Bottom of the lowest band, from local energies, in a simple cubic lattice with space group Pa3̄

A particle in the infinite continuum has H = −∇² + V, where

V = 1.5 C₁
C₁ = cos(3x + 2z) − cos(3x − 2z) + cyclic

Lengths are in units of a/2π and energies of (2πħ/a)²/2m, for a cube of side a. Reciprocal vectors G = (h, j, l) have integer entries, and |G|² = h² + j² + l². Bound the least energy E₀, which is measured from V's mean. “+ cyclic” adds the two images, under x → y → z → x, of all the terms before it in its sum.

Bounds and percentage ranges are rounded outwards (lower limits down, upper ones up). Percentages come from the printed numbers.

Term by term V ≥ −(1.5×6) = −9, and subdividing the cell proves V ≥ v = −8.18. To improve on E₀ ≥ −8.18, write H = (∇ + ∇S)†·(∇ + ∇S) + ε, with S real and periodic. Here ε = V + ∇²S − |∇S|² is the local energy of exp(−S). The first term is nonnegative and annihilates exp(−S), so min ε ≤ E₀ ≤ max ε (Barta).

Build S from C₁. Each symmetrized wave C below has −∇²C = tC, so its coefficient in ∇Cᵢ·∇Cⱼ is that in CᵢCⱼ times (tᵢ + tⱼ − t)/2.

wave | t | size at most
C₁ | 13 | 6
C₂ = sin 3x sin 2y cos z + cyclic | 14 | 3
C₃ = cos 4x + cos 4y + cos 4z | 16 | 3
C₄ = cos 6x + cos 6y + cos 6z | 36 | 3
C₅ = cos 5x sin 3y sin 2z + cyclic | 38 | 3
C₆ = cos(6x + 4z) + cos(6x − 4z) + cyclic | 52 | 6

C₁² = 3 + 4 C₂ − C₃ − C₄ − 4 C₅ + (1/2) C₆, so |∇C₁|² = 39 + 24 C₂ − 5 C₃ + 5 C₄ + 24 C₅ − (13/2) C₆

For S = s₁C₁, ε has mean −39 s₁², and its terms include C₁ times 1.5 − 13 s₁.

The coefficient 3/26 would make ∇²S cancel V. Tuned for a term-by-term estimate, S = 0.11 C₁ gives
ε = −0.4719 + 0.07 C₁ − 0.2904 C₂ + 0.0605 C₃ − 0.0605 C₄ − 0.2904 C₅ + 0.07865 C₆.
The waves add up to at most 2.9973 in size, so E₀ ≥ −3.470.

Subdivision proves −1.549 ≤ ε ≤ 0.39 everywhere.

Since min ε is concave in S, it can be maximized numerically, and then proved by subdivision. The listed waves join S in order of their terms' sizes in the last ε above. The shortfall is measured from the upper end of −0.522 ≤ E₀ ≤ −0.521, which Ritz's method and a Schur complement give in 456 fully symmetric functions (the ground state is positive, so it has that symmetry).

waves in S | rounded coefficient of C₁ | E₀ ≥ | relative shortfall | time
C₁ | 0.11 | −1.530 | 194% | 0.2 s
+ C₂, C₅ | 0.11 | −1.267 | 143% | 1.3 s
+ C₃, C₄, C₆ | 0.11 | −0.704 | 35% | 0.8 s

The dual of the first row minimizes the energy over densities subject only to the uncertainty relation ⟨−∇²⟩ ≥ (169/4) ⟨C₁⟩²/⟨39 + 24 C₂ − 5 C₃ + 5 C₄ + 24 C₅ − (13/2) C₆⟩. These means are uncertified:

mean of | relaxed density | ground state
C₁ | −1.9 | −0.7
−∇² | 1.3 | 0.53

Second-order perturbation theory gives −1.5²×3/13 ≈ −0.51923, which is provably too high, by 0.33% to 0.54% of |E₀|.